Sturmian bounds for He₄H₃¹⁰⁺ as a piece of the square lattice

Nuclei 1–7, of charges 2, 1, 2, 1, 2, 2, 1, are fixed in the xy plane at (0,1), (1,0), (1,1), (1,2), (2,2), (2,3) and (3,2), in units of 0.5. An electron in ℝ³, at distances r₁, …, r₇ from them, has H = −½Δ − 2/r₁ − 1/r₂ − 2/r₃ − 1/r₄ − 2/r₅ − 2/r₆ − 1/r₇ in atomic units. We enclose its ground energy E.

Bounds are rounded outwards (lower ones down, upper ones up), and the ratios Mv/v up for E's lower bound and down for its upper one. Gaps and percentages of −E come from the printed bounds.

The point group C₂v makes the sites within {1,6}, {2,7} and {3,5} equivalent. The table gives the distances Rᵢⱼ, the potential of the other charges Zⱼ, and ⟨H⟩ (rounded up) in each nucleus's own 1s orbital. Distances, overlaps and matrices are shown rounded, but used unrounded.
site | to 1 | to 2 | to 3 | to 4 | to 5 | to 6 | to 7 | Σ Zⱼ/Rᵢⱼ | 1s energy
1 | 0 | 0.707 | 0.5 | 0.707 | 1.12 | 1.41 | 1.58 | 10.7 | −11.0
2 | 0.707 | 0 | 0.5 | 1 | 1.12 | 1.58 | 1.41 | 11.6 | −7.79
3 | 0.5 | 0.5 | 0 | 0.5 | 0.707 | 1.12 | 1.12 | 13.5 | −12.8
4 | 0.707 | 1 | 0.5 | 0 | 0.5 | 0.707 | 1 | 15.7 | −8.85
Site 3 gives E ≤ −12.8, and merging all 11 units of charge gives E ≥ −60.5.

In the inner product of −½Δ + k²/2, k/rᵢ = Σₙ Pᵢₙ/n, where Pᵢₙ projects on the n² Sturmians of shell n about site i (hydrogen orbitals, all with exponent k). So H ≥ −k²/2 exactly when K = Σ ZᵢPᵢₙ/n is at most k (Birman–Schwinger). Past shell N, replacing 1/n by 1/(N+1) raises K and gives a lower bound on E, while replacing it by 0 gives an upper bound. As Σₙ Pᵢₙ = 1, either leaves a finite matrix.

For N = 1, K ≤ 5.5 + ½Σ ZᵢPᵢ₁, and that sum's nonzero eigenvalues are those of Mᵢⱼ = S(Rᵢⱼ)Zⱼ, with the overlap S(R) = (1+kR)e^(−kR). For a positive v, the top one lies between the least and greatest (Mv)ᵢ/vᵢ (Collatz–Wielandt). At k = 6.8, S(0.5) = 0.147, S(0.707) = 0.047, S(1) = 0.0087, S(1.12) = 0.0043, S(1.41) = 0.00071 and the rest are under 0.0005. Here are M, with its columns summed over equivalent sites, and a v:
M | 1,6 | 2,7 | 3,5 | 4 | v | Mv/v
1 | 2.001 | 0.048 | 0.302 | 0.047 | 2 | 2.352
2 | 0.095 | 1.001 | 0.302 | 0.009 | 1 | 1.805
3 | 0.302 | 0.151 | 2.095 | 0.147 | 2 | 2.547
4 | 0.190 | 0.017 | 0.587 | 1 | 1 | 2.572
So K ≤ 5.5 + 2.572/2 ≤ 6.8, and E ≥ −23.12.
For the upper bound, K ≥ Σ ZᵢPᵢ₁. At k = 3.8, S(0.5) = 0.434, S(0.707) = 0.251, S(1) = 0.107, S(1.12) = 0.075, S(1.41) = 0.030 and S(1.58) = 0.017. Here are M, with its columns summed over equivalent sites, and a v:
M | 1,6 | 2,7 | 3,5 | 4 | v | Mv/v
1 | 2.059 | 0.268 | 1.017 | 0.251 | 5 | 3.945
2 | 0.537 | 1.030 | 1.017 | 0.107 | 3 | 4.512
3 | 1.017 | 0.509 | 2.502 | 0.434 | 7 | 3.818
4 | 1.004 | 0.215 | 1.735 | 1 | 6 | 3.968
So K reaches 3.818 ≥ 3.8, and E ≤ −7.22.

More shells, with k tuned, give these bounds in interval arithmetic. Only functions invariant under C₂v are needed, as the ground state is positive.
N | functions | tail 11/(N+1) | lower | upper | gap/(−E) | time
1 | 4 | 11/2 | −22.7 | −7.4 | 101% | 30 ms
2 | 15 | 11/3 | −16.8 | −11.1 | 38% | 30 ms
3 | 37 | 11/4 | −15.6 | −13.5 | 14% | 30 ms
4 | 73 | 11/5 | −15.32 | −14.63 | 4.6% | 40 ms
6 | 202 | 11/7 | −15.21 | −15.07 | 0.92% | 80 ms
8 | 430 | 11/9 | −15.186 | −15.137 | 0.32% | 0.3 s
12 | 1295 | 11/13 | −15.175 | −15.160 | 0.099% | 3.7 s
14 | 1988 | 11/15 | −15.1732 | −15.1633 | 0.065% | 6.2 s
From N = 8 to 14 the gap falls like N^−2.9. The upper bound passes site 3's −12.8 by N = 3. An uncertified Ritz calculation in 373 Gaussians gives −15.1693.

A cut only misprices the weight beyond it. Here, uncertified, are the N = 14 trial state's weights ⟨Pᵢₙ⟩ in percent, the Gaussians' ⟨1/rᵢ⟩ = −∂E/∂Zᵢ, and the same derivative of the N = 2 lower bound.
site | n=1 | 2 | 3 | 4 | 5 | n>5 | ⟨1/rᵢ⟩ | at N=2
1 | 11.5 | 25.7 | 29.9 | 18.1 | 8.2 | 6.6 | 1.47 | 2.05
2 | 4.9 | 21.0 | 33.1 | 22.3 | 10.3 | 8.4 | 1.25 | 1.69
3 | 38.3 | 32.8 | 18.4 | 7.2 | 1.6 | 1.7 | 2.25 | 2.71
4 | 32.6 | 45.6 | 17.3 | 2.6 | 0.9 | 1.0 | 2.21 | 2.33
So ⟨−½Δ⟩ ≈ −15.17 + 4×1.47 + 2×1.25 + 4×2.25 + 2.21 ≈ 4.4. Cutting only some sites from 8 shells to 2 drops the lower bound from −15.19 to −15.82 for {1,6} (4.2% of −E), −15.56 for {2,7} (2.4%), −15.39 for {3,5} (1.3%) and −15.21 for {4} (0.13%).